Bazley's bounds for Hooke's atom

Two electrons in ℝ³ have H = ½(p₁² + p₂² + r₁² + r₂²) + V in oscillator units, with V = 10/r at distance r. In atomic units that is ω = 1/100. E is the lowest level with relative angular momentum 2 (a singlet) and an unexcited centre of mass.

Bounds are rounded outwards (lower ones down, upper ones up). Gaps and other percentages come from the printed numbers.

Write the state as f(r) times the free r² exp(−r²/4). On f, H = 5 + K + V, and means ⟨…⟩ have the weight r⁶ exp(−r²/2). Here Krᵏ = k rᵏ − k(k + 5) rᵏ⁻², so Kr² = −14 + 2r² and Kr⁴ = −36r² + 4r⁴. ⟨Krᵏ⟩ = 0 and ⟨r⟩ = μ = (16/5)√(2/π) ≈ 2.553231 give ⟨r⁻¹⟩ = (1/6)μ, ⟨r²⟩ = 7, ⟨r³⟩ = 8μ, ⟨r⁴⟩ = 63, ⟨r⁵⟩ = 80μ, ⟨r⁶⟩ = 693, ⟨r⁷⟩ = 960μ, ⟨r⁸⟩ = 9009 and ⟨r⁹⟩ = 13440μ.

K has eigenfunctions f₀ = 1, f₁ = 1 − (1/7)r² and f₂ = 1 − (2/7)r² + (1/63)r⁴, at 0, 2 and 4, and ⟨f₁²⟩ = ⟨1 − (2/7)r² + (1/49)r⁴⟩ = 1 − 2 + 9/7 = 2/7 and ⟨f₂²⟩ = ⟨1 − (4/7)r² + (50/441)r⁴ − (4/441)r⁶ + (1/3969)r⁸⟩ = 1 − 4 + 50/7 − 44/7 + 143/63 = 8/63. If P projects on the first n, Schwarz's inequality gives Bazley's V ≥ P(PV⁻¹P)⁻¹P. K plus this smaller operator is an n × n matrix with all other levels untouched, so its levels are lower bounds. V⁻¹ = r/10 needs
⟨f₀|r|f₀⟩ = ⟨r⟩ = μ
⟨f₀|r|f₁⟩ = ⟨r − (1/7)r³⟩ = μ − (8/7)μ = −(1/7)μ
⟨f₁|r|f₁⟩ = ⟨r − (2/7)r³ + (1/49)r⁵⟩ = μ − (16/7)μ + (80/49)μ = (17/49)μ
⟨f₀|r|f₂⟩ = ⟨r − (2/7)r³ + (1/63)r⁵⟩ = μ − (16/7)μ + (80/63)μ = −(1/63)μ
⟨f₁|r|f₂⟩ = ⟨r − (3/7)r³ + (25/441)r⁵ − (1/441)r⁷⟩ = μ − (24/7)μ + (2000/441)μ − (320/147)μ = −(31/441)μ
⟨f₂|r|f₂⟩ = ⟨r − (4/7)r³ + (50/441)r⁵ − (4/441)r⁷ + (1/3969)r⁹⟩ = μ − (32/7)μ + (4000/441)μ − (1280/147)μ + (640/189)μ = (235/1323)μ.
Normalized, V⁻¹ ≈ [[0.2553, −0.06824, −0.01137], [−0.06824, 0.3100, −0.09423], [−0.01137, −0.09423, 0.3571]], which is inverted before rounding.
n = 1 gives the level 10/(μ) ≈ 3.917, but f₁ stays at 2, so only E − 5 ≥ 2.
For n = 2, inverting and adding K gives [[4.161, 0.916], [0.916, 5.427]], with lowest eigenvalue 4.794 − √(0.633² + 0.916²) ≈ 3.681 < 4, so E − 5 ≥ 3.680.
For n = 3, inverting and adding K gives [[4.216, 1.053, 0.412], [1.053, 5.770, 1.028], [0.412, 1.028, 7.084]], with lowest eigenvalue 3.681 < 6, so E − 5 ≥ 3.681.

From above, ⟨1/r − (1/7)r⟩ = (1/6)μ − (1/7)μ = (1/42)μ and ⟨1/r − (2/7)r + (1/49)r³⟩ = (1/6)μ − (2/7)μ + (8/49)μ = (13/294)μ give the Ritz matrix [[4.255, 1.137], [1.137, 5.951]], with lowest eigenvalue 5.103 − √(0.848² + 1.137²) ≈ 3.685. Here are the bounds on E − 5, with gaps relative to V's shift of this level, about 3.68.
n | lower | upper | gap
1 | 2.000 | 4.256 | 61%
2 | 3.6809 | 3.6848 | 0.11%
4 | 3.681328 | 3.681371 | 0.0012%
8 | 3.681340 | 3.681353 | 0.00035%
16 | 3.6813470 | 3.6813490 | 5.4×10⁻⁵%
32 | 3.68134827 | 3.68134854 | 7.3×10⁻⁶%
The last step divides the gap by (5.4×10⁻⁵)/(7.3×10⁻⁶) ≈ 7.4 ≈ 2^2.9, and 83% of the rest is the lower bound's, measured from the middle of the final enclosure. Even functions miss the cusp f′(0)/f(0) = 5/3. Inner projections and Rayleigh–Ritz on 6 powers of r, odd ones included (20 ms), give 3.68134849421 ≤ E − 5 ≤ 3.68134849423. Altogether 8.68134849421 ≤ E ≤ 8.68134849423.